Classical Heisenberg spins on the zincblende lattice, with J₁, J₂ and J₃

The infinite zincblende lattice has sites (0,0,0) of type A and (1,1,1) of type B, repeated with periods (2,2,0), (2,0,2) and (0,2,2), with metric R² = x² + y² + z². Each site has a classical unit vector S in three dimensions, and H = Σ J Sᵢ·Sⱼ, counting each pair once, with couplings labelled by symmetry class.

class | R² | example | pairs per site
1 | 3 | (0,0,0) to (1,1,1), A–B | 2
2 | 8 | (0,0,0) to (2,2,0), A–A | 3
3 | 11 | (0,0,0) to (−3,1,1), A–B | 6

Bound the ground-state energy per site, E₀, for (J₁, J₂, J₃) = (8, 7, −1), (−6, 5, 4), (−6, 3, −2) and (10, 1, 2).

Decimal bounds are rounded outwards (lower ones down, upper ones up). Gaps come from the printed bounds.

The Luttinger–Tisza method relaxes |S| = 1 on every site to ⟨|S|²⟩ = 1 on average. The energy is then a quadratic form in Fourier modes, so E₀ ≥ min λ(k), where λ is the lowest eigenvalue of Λ = ½ Σ J e^(ik·r), summed over the separations r from one sublattice to another. Here k·r = ux + vy + wz, and the sublattices are those of (0,0,0) and (1,1,1). The nonzero upper entries are
Λ₁₁ = 2J₂(cos 2u cos 2v + cos 2u cos 2w + cos 2v cos 2w)
Λ₁₂ = 2J₁(cos u cos v cos w − i sin u sin v sin w) + 2J₃(cos 3u cos v cos w + i sin 3u sin v sin w + cos u cos 3v cos w + i sin u sin 3v sin w + cos u cos v cos 3w + i sin u sin v sin 3w)

Symmetric points of the zone, with some exact eigenvalues, are:
k₁ = (0°, 0°, 0°)
k₂ = (90°, 0°, 0°): −2J₂, 0
k₃ = (90°, 45°, 0°): −2J₂, 0
k₄ = (45°, 45°, 45°): J₁ − 3J₃, 3J₃ − J₁

For (8, 7, −1), in terms of each class's mean C = ⟨Sᵢ·Sⱼ⟩, the energy per site is E = 16C₁ + 21C₂ − 6C₃ ≥ −43. A squared sum of the spins a, b, c, … of a cluster is never negative, and averaging it over the cluster's symmetry images constrains these means. Brackets give the classes of its pairs. Elaborate squares can do better than simple ones, but are listed only where they match the best bound from λ.
On the centred tetrahedron a (0,0,0), b (2,2,0), c (1,1,1), d (2,0,2), e (0,2,2) [ac, bc, cd, ce in class 1; ab, ad, ae, bd, be, de in 2], ⟨|a + b + 2c + d + e|²⟩ = 8 + 16C₁ + 12C₂, so L₁ = 2 + 4C₁ + 3C₂ ≥ 0.
On the sites of L₁, L₂ = ⟨|a + b + c + d + e|²⟩ = 5 + 8C₁ + 12C₂ ≥ 0.
On the tetrahedron a (3,1,−1), b (2,−2,0), c (0,0,0), d (2,0,2) [bc, bd, cd in 2; ab, ac, ad in 3], L₃ = ⟨|b + c + d − 2a|²⟩ = 7 + 6C₂ − 12C₃ ≥ 0. So E + 25/2 = 2L₁ + L₂ + (1/2)L₃ ≥ 0.
In floating point, λ = −2.2594, −14, −14, −11 at the symmetric points. The least found is −14, at k₂ and k₃. That is weaker than the bound so far. The eigenvector at (90°, 30°, 0°) would need |S|² = (2, 0) on the sublattices.
Lyons and Kaplan fix ⟨|S|²⟩ on each type of site, so a shift of Λ’s diagonal that sums to zero costs unit spins nothing. Adding 31/11 on A and −31/11 on B lifts the least λ to −11.3906, at k = (65.8°, 65.8°, 0°). A grid of N steps along each reciprocal period misses at most B(2π/N)²/8, where B sums bounds on Λ's second derivatives in those phases. With B = 675/8, the grid N = 8192 (refined only where needed, in interval arithmetic) has the least λ = −11.39056, and so proves E₀ ≥ −11.3906, in 10 s. The eigenvector there would need |S|² = (1.65, 0.35) on the sublattices.
Coplanar spins at azimuth k·r + φ on the site at r (one φ for each sublattice), with k = (56.2°, 56.2°, 22.6°), φ = (0°, −137.7°), all at polar angle 90° (as whenever none is given), have C = (−0.3899, −0.1306, 0.3912) and E ≤ −11.3282. So −11.3906 ≤ E₀ ≤ −11.3282. Relative to the size of the upper bound, the gaps were 280% (bonds), 10% (squares) and 0.55% (Lyons–Kaplan).

For (−6, 5, 4), E = −12C₁ + 15C₂ + 24C₃ ≥ −51.
On a (0,0,0), b (−2,2,0), c (1,1,1), d (−2,0,2), e (0,2,2) [ac, ce in 1; ab, ad, ae, bd, be, de in 2; bc, cd in 3], ⟨|b + 2c + d − a − e|²⟩ = 8 − 8C₁ − 4C₂ + 8C₃, so L₄ = 2 − 2C₁ − C₂ + 2C₃ ≥ 0.
On the sites of L₁, ⟨|a + b − 2c + d + e|²⟩ = 8 − 16C₁ + 12C₂, so L₅ = 2 − 4C₁ + 3C₂ ≥ 0.
On a (2,0,−2), b (0,0,0), c (2,2,0), d (3,−1,1), e (0,−2,2) [ab, ac, bc, be in 2; ad, bd, cd, de in 3; ae, ce in a further class 6, with R² = 24], ⟨|a + b + c + 2d + e|²⟩ = 8 + 8C₂ + 16C₃ + 4C₆, so 2 + 2C₂ + 4C₃ + C₆ ≥ 0. On a (2,0,−2), b (2,−2,0), c (4,0,0), d (1,1,1), e (0,2,2) [de in 1; ab, ac, bc in 2; ad, bd, cd in 3; ae, be, ce in 6], ⟨|a + b + c + 2d − e|²⟩ = 8 − 4C₁ + 6C₂ + 12C₃ − 6C₆, so 4 − 2C₁ + 3C₂ + 6C₃ − 3C₆ ≥ 0. Adding these two with weights 3 and 1 cancels C₆ and leaves L₆ = 10 − 2C₁ + 9C₂ + 18C₃ ≥ 0. So E + 18 = (6/5)L₄ + (9/5)L₅ + (6/5)L₆ ≥ 0.
Here λ = −4.2094, −10, −10, −18 at the symmetric points. The least found is −18, at k₄.
Collinear spins with k = (45°, 45°, 45°), φ = (0°, 45°) have C = (1/2, 0, −1/2) and E = −18. So E₀ = −18. The gaps were 183% (bonds) and 0 (squares).

For (−6, 3, −2), E = −12C₁ + 9C₂ − 12C₃ ≥ −33.
On (0,0,0), (2,2,0), (1,1,1) [ac, bc in 1; ab in 2], ⟨|a + b − 2c|²⟩ = 6 − 8C₁ + 2C₂, so L₇ = 3 − 4C₁ + C₂ ≥ 0. So E + 16 = L₃ + 3L₇ ≥ 0.
Here λ = −16.6320, −6, −6, 0 at the symmetric points. The least found is −16.6320, at k₁. That is weaker than the bound so far. The eigenvector at (0°, 0°, 0°) would need |S|² = (0.65, 1.35) on the sublattices.
Adding −9 on A and 9 on B lifts the least λ to −15, at k₁, k₂ and k₃. With B = 117/2, the grid N = 256 has the least λ = −15, and so proves E₀ ≥ −15.0045, in 3 s.
Collinear spins with k = (0°, 0°, 0°), φ = (0°, 0°) have C = (1, 1, 1) and E = −15. So −15.0045 ≤ E₀ ≤ −15. The gaps were 120% (bonds), 6.7% (squares) and 0.030% (Lyons–Kaplan, all from the grid and rounding).

For (10, 1, 2), E = 20C₁ + 3C₂ + 12C₃ ≥ −35.
On (0,0,0), (2,2,0), (3,−1,1) [ab in 2; ac, bc in 3], ⟨|a + b + 2c|²⟩ = 6 + 2C₂ + 8C₃, so L₈ = 3 + C₂ + 4C₃ ≥ 0. So E + 29 = 3L₈ + 20(1 + C₁) ≥ 0.
Here λ = −29.1403, −2, −2, −4 at the symmetric points. The least found is −29.1403, at k₁. That is weaker than the bound so far. The eigenvector at (0°, 0°, 0°) would need |S|² = (0.91, 1.09) on the sublattices.
Adding −3 on A and 3 on B lifts the least λ to −29, at k₁.
Collinear spins with k = (0°, 0°, 0°), φ = (0°, 180°) have C = (−1, 1, −1) and E = −29. So E₀ = −29. The gaps were 21% (bonds) and 0 (squares).